Quantum bond vibrations in a C₁₈H₁₂⁻ skeleton with one four-membered ring, one five-membered ring and two six-membered rings

In a Su–Schrieffer–Heeger model without Coulomb terms, 19 π electrons in all, each of spin ½, move on 18 carbon atoms, bonded along 1–2–3–4–5–6–7–8–9–10–11–12–2, 3–11, 4–8, 7–13–14–15–16–17–18–13. The one-electron matrix h has −t on each of the 21 bonds, and each t is the coordinate of its own untruncated oscillator, with the potential (t − 1)²/κ and the quantum ω. In units of an unstrained bond's hopping, κ = 0.4 and ω = 0.05. Enclose the ground energy E, counted from the free oscillators' zero-point energy.

Bounds are rounded outwards (lower ones down, upper ones up), and both terms of a bond's energy are rounded so as to lower it. The tables' gaps come from the printed numbers.

At t = 1, det(x + h) = (x − 1)(x + 1)(x¹⁶ − 20x¹⁴ + 157x¹² − 2x¹¹ − 620x¹⁰ + 24x⁹ + 1314x⁸ − 100x⁷ − 1474x⁶ + 172x⁵ + 799x⁴ − 118x³ − 165x² + 24x + 4). The occupied Hückel levels are −2.557, −2.222, −1.888, −1.418, −1.241, −1.000, −0.831, −0.716, −0.272, 0.103, the last singly, which before rounding give −24.190. A Lewis structure that doubles 1–2, 3–4, 5–6, 7–8, 9–10, 11–12, 13–18, 14–15, at t = 1.4, gives E ≤ −8·2.4 = −19.2.

At any geometry the electrons' energy is at least −tr|X| + μ, with X = h − μ, and tr|X| ≤ tr(A + XA⁻¹X)/2 for every matrix A > 0. That is quadratic in the t's, so H lies above a set of softened harmonic oscillators. For μ = 0 and a diagonal A, each atom adds −A/2. A bond gains −ct², with c the mean of 1/A on its two atoms, and its ground energy is −c/(1 − κc) + (ω/2)(√(1 − κc) − 1).
A = 1.9, as in McClelland's bound, gives E ≥ −18·0.95 − 21(0.6667 + 0.0028) = −31.1595. Better, take A = 1.3 on the one atom with one bond, 1.8 on the ten atoms with two bonds and 2.2 on the seven atoms with three bonds:
one bond of type 1–3: c = 175/286, 1 − κc = 108/143, energy −0.8102 − 0.0033
six bonds of type 2–2: c = 5/9, 1 − κc = 7/9, energy −0.7143 − 0.003
eight bonds of type 2–3: c = 50/99, 1 − κc = 79/99, energy −0.633 − 0.0027
six bonds of type 3–3: c = 5/11, 1 − κc = 9/11, energy −0.5556 − 0.0024
So E ≥ −(1·1.3 + 10·1.8 + 7·2.2)/2 − 1·0.8135 − 6·0.7173 − 8·0.6357 − 6·0.558 = −30.9009.

From above, relaxing the bonds to t = 1 + κp, with p the bond order, moves the levels to −3.10, −2.71, −2.34, −1.79, −1.52, −1.27, −1.05, −0.93, −0.37, 0.14, at an elastic cost of 2.921. From the unrounded levels, that determinant gives E ≤ −27.099, and mixing in states with one phonon and one electron–hole pair gives E ≤ −27.124 (40 ms). The tables give upper minus lower bound relative to the upper bound's gain over Hückel, here 2.934. The choice A = |X|, with μ at the Fermi level, makes the inequality exact at one geometry, but here μ lies on the half-filled level, so |X| is singular. The first two rows are worked above, and the last bound is a separate certificate with a full matrix A.
A | E ≥ | gap
a number | −31.1595 | 138%
by number of bonds | −30.9009 | 129%
optimized (0.1 s) | −27.317 | 6.6%

The optimized A leaves frequencies of 0.18 to 0.91 times ω. Against the determinant it loses 0.218, 44% of that in the potential's minimum and 56% in zero-point energy, while the phonon admixture gains 0.025. Uncertified:
bonds | relaxed t | mean t in the lower bound
1–2 | 1.34 | 1.34
2–3 | 1.11 | 1.11
2–12 | 1.17 | 1.17
3–4, 13–14, 13–18 | 1.24 | 1.24
3–11 | 1.20 | 1.20
4–5 | 1.20 | 1.21
4–8 | 1.19 | 1.19
5–6 | 1.29 | 1.28
6–7 | 1.23 | 1.23
7–8, 11–12 | 1.22 | 1.22
7–13 | 1.16 | 1.16
8–9, 10–11 | 1.21 | 1.21
9–10 | 1.30 | 1.30
14–15, 17–18 | 1.27 | 1.27
15–16, 16–17 | 1.26 | 1.26

one change | range of relaxed t | E ≥, optimized A | E ≤ | gap
ω = 0.03 | as above | −27.267 | −27.114 | 5.2%
ω = 0.3 | as above | −27.842 | −27.229 | 20%
ω = 0.5 | as above | −28.208 | −27.297 | 29%
ω = 1 | as above | −29.043 | −27.428 | 50%
κ = 0.1 | 1.03 to 1.08 | −24.995 | −24.922 | 10%
κ = 0.2 | 1.06 to 1.17 | −25.771 | −25.655 | 7.9%
κ = 0.3 | 1.08 to 1.25 | −26.544 | −26.389 | 7.0%
κ = 1.2 | 1.26 to 2.09 | −33.572 | −33.040 | 6.0%
κ = 1.5 | 1.31 to 2.38 | −35.949 | −35.277 | 6.1%